H₂⁺ at a bond length of 4 in a spheroidal cavity, lowest πu state: a lower bound from the local energy, built term by term

An electron moves around two fixed nuclei on the z axis: A, of charge 1, at z = −2, and B, of charge 1, at z = 2. Its distances are a from A and b from B. A hard wall confines it to a + b ≤ 6. E is the lowest level with angular momentum 1 about the z axis. In atomic units, without the constant Coulomb energy between A and B,
  H = −∇²/2 + V, with V = −1/a − 1/b.
A large variational calculation gives E ≈ 0.89534 (computed). The task is to prove a lower bound without a basis set.

Use the prolate spheroidal coordinates λ = (a + b)/4 and μ = (a − b)/4, and let p = λ² − μ², so that 1 ≤ λ ≤ 3/2, −1 ≤ μ ≤ 1 and V = −λ/p. The lowest state is unique and has no nodes beyond those that its symmetry forces, so it is χ times a function of λ and μ that is even in μ, where χ = x + iy. As ∇²χ = 0, ∇²(χf) = χΔf, where Δf = ∇²f + 2∇χ·∇f/χ. Then
  |∇λ|² = (λ² − 1)/(4p), |∇μ|² = (1 − μ²)/(4p), ∇λ·∇μ = 0, Δλ = λ/p, Δμ = −μ/p.

The local energy of φ = χ exp(−S) is
  W = Hφ/φ = V + ΔS/2 − |∇S|²/2.
For any state ψ of this form, integration by parts gives ⟨ψ|H − W|ψ⟩ = ∫|∇ψ − ψ∇φ/φ|²/2 ≥ 0, so E ≥ inf W (Barta's inequality). Here S must be finite inside the region. It may have cusps, but no kink across a surface, which would add a delta function to W. W is concave in the coefficients of S, so optimizing them is a convex problem with one constraint for each configuration, and only a few constraints are active. Adding a multiple of f to S changes W at the rate Δf/2 − ∇S·∇f. It can raise the best bound by at most its coefficient times the sum of these rates, weighted by the active constraints' Lagrange multipliers. Limits are for ε → 0⁺. Where W diverges, the constraint is that its leading coefficient is not negative, and the rates are those of that coefficient. The rates use the printed coefficients. Multipliers and optimized values are only computed. The multipliers add up to 1, apart from those where W diverges, and negligible ones are left out. “Proved” means that W ≥ the bound, with its denominators cleared, was verified rigorously for all configurations by Bernstein subdivision. Proved bounds are rounded down, and the gaps and their percentages come from the bounds and E as printed.

Start with S = αλ + β ln(1.5 − λ), for which
  W = (α − 2)λ/(2p) − βλ/(2p(1.5 − λ)) − β(λ² − 1)/(8p(1.5 − λ)²) − (α − β/(1.5 − λ))²(λ² − 1)/(8p).
With β = −1 and α = 1.8, E ≥ 0.721 is proved, which leaves a gap of 0.17 to the computed E.
At the optimum, the active constraints are:
  (1) λ = 1.21, μ = 0 (in the midplane): multiplier 1
  (2) λ = 1.5 − ε, μ = 0 (at the wall, in the midplane): ε²W → −5β²/72 − 5β/72, multiplier 6.8
Constraint (1) lies on μ = 0, where
  W = (α − 2)/(2λ) − β/(λ(3 − 2λ)) − β(λ² − 1)/(2λ²(3 − 2λ)²) − (α − 2β/(3 − 2λ))²(λ² − 1)/(8λ²).

Each new term comes from a scan of simple ones, with constants sized from the variational wave function. Every candidate in turn is added, with all the coefficients roughly optimized, and one is picked by how much of the gap it closes, with a penalty for a long Δf. The other candidates shown are sampled afterwards, favouring those that gain, but leaving out any that beat it or nearly tie. Pairs of the candidates shown are tried too, though some may be skipped. A pair is kept only if it looks clearly better than those tried that include the term picked and have no tiny coefficient. The search also tries dropping a term that it added earlier, or changing any constant in it. These tries are reported only when they are adopted.

Round 1. About 30 candidates are tried for a term γf, including these:
  f = μ⁶, Δf = 3(5μ⁴ − 9μ⁶)/(2p).
  f = λ³, Δf = 3(3λ³ − λ)/(2p).
  f = ln(5 + λ² − μ²), Δf = (4(λ² − μ² − λ⁴ + μ⁴)/(5 + λ² − μ²)² − 2(2 − 5λ² − 5μ²)/(5 + λ² − μ²))/(4p).
  f = ln(1.8 − λ), Δf = ((1 − λ²)/(1.8 − λ)² − 4λ/(1.8 − λ))/(4p).
  f = λ⁴, Δf = (7λ⁴ − 3λ²)/p.
  f = 1/λ², Δf = −(3/λ⁴ + 1/λ²)/(2p).
  f = ln(3 + λ + μ) + ln(3 + λ − μ), Δf = (4(λ − μ)/(3 + λ + μ) + (μ² − λ²)/(3 + λ + μ)² + 4(λ + μ)/(3 + λ − μ) + (μ² − λ²)/(3 + λ − μ)²)/(4p).
With all the coefficients optimized again:
  f | rates at (1), (2) | weighted sum | best γ | bound
  μ⁶ | 0, 0 | 0 | no gain (meaning under about 1% of what is left to gain)
  λ³ | 0.28, 0 | 0.28 | 0.21 | 0.782
  ln(5 + λ² − μ²) | −0.021, 0 | −0.021 | −3.4 | 0.789
  ln(1.8 − λ) | −0.11, 0 | −0.11 | −0.62 | 0.773
  λ⁴ | 0.68, 0 | 0.68 | 0.089 | 0.781
  1/λ² | 0.11, 0 | 0.11 | 0.35 | 0.758
  ln(3 + λ + μ) + ln(3 + λ − μ) | −0.015, 0 | −0.015 | −9.2 | 0.851
Keep ln(3 + λ + μ) + ln(3 + λ − μ), so that S = αλ + β ln(1.5 − λ) + γ(ln(3 + λ + μ) + ln(3 + λ − μ)).
With γ = −9.3, β = −1 and α = 6.21, E ≥ 0.85 is proved, which leaves a gap of 0.045.
At the optimum, the active constraints are:
  (1) λ = 1.237, μ = 0 (in the midplane): multiplier 0.97
  (2) λ = 1, μ = 0.9 (between A and B, 0.20 from B): multiplier 0.03
  (3) λ = 1.5 − ε, μ = 0 (at the wall, in the midplane): ε²W → −5β²/72 − 5β/72, multiplier 6.7
Constraint (2) lies on λ = 1, where
  W = (α − 2β − 2)/(2(1 − μ²)) + γ/(2(1 − μ²)(4 + μ)) − γμ/(2(1 − μ²)(4 + μ)) + γ/(2(1 − μ²)(4 − μ)) + γμ/(2(1 − μ²)(4 − μ)) − γ/(8(4 + μ)²) − γ/(8(4 − μ)²) − (γ/(4 + μ) − γ/(4 − μ))²/8.

Round 2. About 25 candidates are tried for a term δf, including these:
  f = μ⁶.
  f = λ³.
  f = 1/λ, Δf = −(1/λ³ + 1/λ)/(2p).
  f = ln(1.8 − λ).
With all the coefficients optimized again:
  f | rates at (1), (2), (3) | weighted sum | best δ | bound
  μ⁶ | 0, −6.9, 0 | −0.21 | −0.065 | 0.854
  λ³ | −0.059, 7.9, 0 | 0.18 | 0.085 | 0.863
  1/λ | 0.10, −2.6, 0 | 0.019 | 0.31 | 0.854
  ln(1.8 − λ) | 0.010, −3.3, 0 | −0.089 | −0.26 | 0.869
Keep ln(1.8 − λ), so that S = αλ + β ln(1.5 − λ) + γ(ln(3 + λ + μ) + ln(3 + λ − μ)) + δ ln(1.8 − λ).
With δ = −0.26, γ = −8.5, β = −0.995 and α = 5.423, E ≥ 0.869 is proved, which leaves a gap of 0.026.
At the optimum, the active constraints are:
  (1) λ = 1.236, μ = 0 (in the midplane): multiplier 0.82
  (2) λ = 1, μ = 0.6 (between A and B, 0.80 from B): multiplier 0.16
  (3) λ = 1.445, μ = 0 (in the midplane): multiplier 0.02

Round 3. About 18 candidates are tried for a term ηf, including these:
  f = λμ², Δf = (λ − 3λμ²)/(2p).
  f = ln(0.3 + μ²), Δf = (2(1 − 5μ²)/(0.3 + μ²) + 4(μ⁴ − μ²)/(0.3 + μ²)²)/(4p).
  f = 1/(4 + μ) + 1/(4 − μ), Δf = (4μ/(4 + μ)² + 2(1 − μ²)/(4 + μ)³ − 4μ/(4 − μ)² + 2(1 − μ²)/(4 − μ)³)/(4p).
  f = ln(0.5 + λ² − μ²), Δf = (4(λ² − μ² − λ⁴ + μ⁴)/(0.5 + λ² − μ²)² − 2(2 − 5λ² − 5μ²)/(0.5 + λ² − μ²))/(4p).
  f = μ²/λ, Δf = (1/λ − μ²/λ³ − 6μ²/λ)/(2p).
  f = 1/λ².
With all the coefficients optimized again:
  f | rates at (1), (2), (3) | weighted sum | best η | bound
  λμ² | 0.20, −0.23, 0.17 | 0.13 | 0.17 | 0.8889
  ln(0.3 + μ²) | 0.55, −1.2, 0.40 | 0.27 | 0.033 | 0.8751
  1/(4 + μ) + 1/(4 − μ) | 0.0051, −0.016, 0.0037 | 0.0017 | 13 | 0.8842
  ln(0.5 + λ² − μ²) | −0.203, 1.68, −2.66 | 0.049 | 0.44 | 0.8750
  μ²/λ | 0.132, −0.789, 0.0829 | −0.016 | −0.10 | 0.8708
  1/λ² | 0.20, −1.6, 1.6 | −0.06 | −0.14 | 0.8715
Keep λμ², so that S = αλ + β ln(1.5 − λ) + γ(ln(3 + λ + μ) + ln(3 + λ − μ)) + δ ln(1.8 − λ) + ηλμ².
With η = 0.17, δ = −0.34, γ = −7.2, β = −0.986 and α = 4.7, E ≥ 0.8886 is proved, which leaves a gap of 0.0067.
At the optimum, the active constraints are:
  (1) λ = 1.174, μ = 0.39 (1.6 from B): multiplier 0.91
  (2) λ = 1.42, μ = 0.2 (2.4 from B): multiplier 0.07
  (3) λ = 1, μ = 0.6 (between A and B, 0.80 from B): multiplier 0.02

Round 4. About 14 candidates are tried for a term ζf, including these:
  f = μ⁶.
  f = μ²/λ.
  f = ln(0.3 + μ²).
  f = μ⁴, Δf = (3μ² − 7μ⁴)/p.
  f = μ²/(0.3 + μ²), Δf = (2(1 − 5μ²)/(0.3 + μ²) + 2(9μ⁴ − 5μ²)/(0.3 + μ²)² + 8(μ⁴ − μ⁶)/(0.3 + μ²)³)/(4p).
  f = ln(0.5 + λ² − μ²).
With all the coefficients optimized again:
  f | rates at (1), (2), (3) | weighted sum | best ζ | bound
  μ⁶ | 0.047, 0.0028, 0.18 | 0.047 | 0.020 | 0.8897
  μ²/λ | −0.018, 0.095, −0.82 | −0.026 | −0.12 | 0.8906
  ln(0.3 + μ²) | −0.29, 0.18, −1.2 | −0.28 | −0.0075 | 0.8903
  μ⁴ | 0.10, 0.027, −0.028 | 0.092 | 0.028 | 0.8908
  μ²/(0.3 + μ²) | −0.36, 0.084, −0.75 | −0.34 | −0.0047 | 0.8900
  ln(0.5 + λ² − μ²) | 0.11, −1.8, 1.7 | 0.0081 | no gain
Keep μ⁴, so that S = αλ + β ln(1.5 − λ) + γ(ln(3 + λ + μ) + ln(3 + λ − μ)) + δ ln(1.8 − λ) + ηλμ² + ζμ⁴.
With ζ = 0.028, η = 0.18, δ = −0.33, γ = −7.04, β = −0.9889 and α = 4.6297, E ≥ 0.8906 is proved, which leaves a gap of 0.0047.
At the optimum, the active constraints are:
  (1) λ = 1.194, μ = 0.26 (1.9 from B): multiplier 0.9
  (2) λ = 1, μ = 0.74 (between A and B, 0.52 from B): multiplier 0.05
  (3) λ = 1.425, μ = 0.66 (1.5 from B): multiplier 0.05

Round 5. About 11 candidates are tried for a term κf, including these:
  f = μ²/λ.
  f = μ⁴/λ², Δf = 3(2μ²/λ² − μ⁴/λ⁴ − 5μ⁴/λ²)/(2p).
  f = 1/(1.3 + μ) + 1/(1.3 − μ), Δf = (4μ/(1.3 + μ)² + 2(1 − μ²)/(1.3 + μ)³ − 4μ/(1.3 − μ)² + 2(1 − μ²)/(1.3 − μ)³)/(4p).
  f = μ²/(0.3 + μ²).
The rates are left out, because not all their weighted sums are reliable.
With all the coefficients optimized again:
  f | best κ | bound
  μ²/λ | −0.13 | 0.8932
  μ⁴/λ² | −0.028 | 0.8914
  1/(1.3 + μ) + 1/(1.3 − μ) | no gain
  μ²/(0.3 + μ²) | no gain
Keep μ²/λ, so that S = αλ + β ln(1.5 − λ) + γ(ln(3 + λ + μ) + ln(3 + λ − μ)) + δ ln(1.8 − λ) + ηλμ² + ζμ⁴ + κμ²/λ.
With κ = −0.13, ζ = 0.03, η = 0.1653, δ = −0.23, γ = −9.28, β = −0.9965 and α = 5.8384, E ≥ 0.8931 is proved, which leaves a gap of 0.0022.

In all, S = 5.8384λ − 0.9965 ln(1.5 − λ) − 9.28(ln(3 + λ + μ) + ln(3 + λ − μ)) − 0.23 ln(1.8 − λ) + 0.1653λμ² + 0.03μ⁴ − 0.13μ²/λ
gives E ≥ 0.8931. The gap is 1.3% of the first one. Optimized, all the terms give 0.8932, and leaving out one that was added earlier would give:
  without ln(3 + λ + μ) + ln(3 + λ − μ): 0.8813
  without ln(1.8 − λ): 0.8836
  without λμ²: 0.871
  without μ⁴: 0.8906